Cutting the cation of heptaphene into fragments: lower bounds in the extended Hubbard model

The neutral parent is C₃₀H₁₈, with the SMILES c1ccc2cc3cc4c(ccc5cc6cc7ccccc7cc6cc54)cc3cc2c1. Its 30 carbons, numbered in that order, have one π orbital each, and the 36 bonds are 1–2–…–25, 26–27–28–29–30, 1–30, 4–29, 6–27, 8–25, 9–26, 12–25, 14–23 and 16–21. The Hamiltonian is H = −t Σ hᵢⱼ + U Σ nᵢ↑nᵢ↓ + V Σ (nᵢ − 1)(nⱼ − 1), where hᵢⱼ = Σσ (c†ᵢσ cⱼσ + h.c.) hops along a bond. Here t = 1, U = 6 and V = 1.5 on the bonds, so energies are in units of t.

We bound E₀, the lowest energy of this finite lattice model with 29 π electrons, using interacting pieces of at most six atoms.

Bounds are rounded outwards (lower ones down, upper ones up). Gaps and percentages come from the printed numbers.

From above, the best determinant found gives −15.639 and a matrix-product state of bond dimension 300 gives E₀ ≤ −19.517, with a hopping energy of −31.9. For a lower bound, put xᵢ = nᵢ − 1 and qᵢ = xᵢ²/2. Since Σxᵢ = −1, the on-site terms equal 6Σqᵢ − 3, and any multiple μ(Σxᵢ + 1) can be subtracted. If H is cut into pieces, E₀ is at least the sum of their lowest eigenvalues, each taken over all electron numbers N and spins S (Anderson's bound).

Start with the bonds. Each term is shared equally among those of the 36 pieces that contain it. Here μ = −3.6, which leaves a constant of 0.6. Like pieces share a row.

piece | how many | N, S | energy ≥
−h₁₂ + 3(q₁ + q₂) + 1.8(x₁ + x₂) + 1.5x₁x₂ | 7 | 2, 0 | −1.387
−h₃₄ + 3q₃ + 2q₄ + 1.8x₃ + 1.2x₄ + 1.5x₃x₄ | 22 | 2, 0 | −1.615
−h₄,₂₉ + 2(q₄ + q₂₉) + 1.2(x₄ + x₂₉) + 1.5x₄x₂₉ | 7 | 2, 0 | −1.766

So E₀ ≥ 0.6 − 7×1.387 − 22×1.615 − 7×1.766 = −57.001. The pieces' ground states disagree: ⟨q₃⟩ is 0.162 in {2, 3} but 0.203 in {3, 4} (the symmetry-averaged trial state has 0.095). Moving a little of a term to the piece where it contributes the higher energy raises the sum.

The next table tunes the shares, then adds a free-electron piece that spans the whole graph (its minimum is −Σ|one-electron levels|), and then lets overlapping pieces trade terms Sᵢ·Sⱼ, xᵢxⱼ and longer hops that cancel in the sum. Each entry has its own tuned μ.

pieces | how many | atoms in each | equal | tuned | free piece | trades | gap/hopping energy | seconds
bonds | 36 | 2 | −56.93 | −55.66 | −38.13 | −38.13 | 58% | 1.3
stars (an atom and its neighbours) | 30 | 3–4 | −30.72 | −25.57 | −25.57 | −25.37 | 18% | 2.5
connected triples | 54 | 3 | −35.19 | −30.93 | −30.14 | −29.75 | 32% | 6.5
hexagons | 7 | 6 | −26.66 | −26.49 | −26.32 | −26.11 | 21% | 8.7
connected sets of four | 91 | 4 | −33.96 | −25.09 | −25.09 | −24.32 | 15% | 70
bonds with all their neighbours | 36 | 4–6 | −29.47 | −23.95 | −23.95 | −23.20 | 12% | 37

For the bonds with all their neighbours, the three steps remove 55%, 0% and 8% of the equal shares' gap. The stars end above the hexagons, although the latter have up to six atoms.

Here is a whole certificate on the hexagons, with the shares from the column “tuned” rounded. Here μ = −1.9, which leaves a constant of −1.1. Copies are images under the twofold symmetry of H. A piece's slack is its mean in the symmetry-averaged trial state less its bound.

piece | copies | N, S | energy ≥ | slack
−(h₁₂ + h₁,₃₀ + h₂₃ + h₃₄ + h₂₉,₃₀) − 0.6h₄,₂₉ + 6(q₁ + q₂ + q₃ + q₃₀) + 2.9q₄ + 3q₂₉ + 1.9(x₁ + x₂ + x₃ + x₃₀) + 1.2(x₄ + x₂₉) + 1.5(x₁x₂ + x₁x₃₀ + x₂x₃ + x₃x₄ + x₂₉x₃₀) + 0.5x₄x₂₉ | 2 | 5, 1/2 | −3.582 | 0.650
−(h₄₅ + h₅₆ + h₂₇,₂₈ + h₂₈,₂₉) − 0.4h₄,₂₉ − 0.5h₆,₂₇ + 3.1q₄ + 6(q₅ + q₂₈) + 2.9(q₆ + q₂₇) + 3q₂₉ + 0.7(x₄ + x₂₉) + 1.9(x₅ + x₂₈) + x₆ + x₂₇ + 1.5(x₄x₅ + x₅x₆ + x₂₇x₂₈ + x₂₈x₂₉) + x₄x₂₉ + 0.7x₆x₂₇ | 2 | 6, 0 | −3.599 | 1.096
−(h₆₇ + h₇₈ + h₉,₂₆ + h₂₆,₂₇) − 0.5h₆,₂₇ − 0.3h₈₉ + 3.1(q₆ + q₂₇) + 6(q₇ + q₂₆) + 2.4q₈ + 2.9q₉ + 0.9(x₆ + x₈ + x₂₇) + 1.9(x₇ + x₂₆) + 0.8x₉ + 1.5(x₆x₇ + x₇x₈ + x₉x₂₆ + x₂₆x₂₇) + 0.8(x₆x₂₇ + x₈x₉) | 2 | 6, 0 | −3.559 | 1.042
−0.7(h₈₉ + h₁₂,₂₅) − (h₈,₂₅ + h₉,₁₀ + h₁₀,₁₁ + h₁₁,₁₂) + 3.6(q₈ + q₂₅) + 3.1(q₉ + q₁₂) + 6(q₁₀ + q₁₁) + x₈ + x₂₅ + 1.1(x₉ + x₁₂) + 1.9(x₁₀ + x₁₁) + 0.7(x₈x₉ + x₁₂x₂₅) + 1.5(x₈x₂₅ + x₉x₁₀ + x₁₀x₁₁ + x₁₁x₁₂) | 1 | 6, 0 | −3.934 | 1.421

So E₀ ≥ −1.1 − 2×3.582 − 2×3.599 − 2×3.559 − 3.934 = −26.514. The slacks of all copies add up to 6.997, which is this certificate's gap, and 31% of that lies in the piece on {4, 5, 6, 27, 28, 29} and its image. The best entry in the table of all the cuts gives −23.20 ≤ E₀ ≤ −19.517.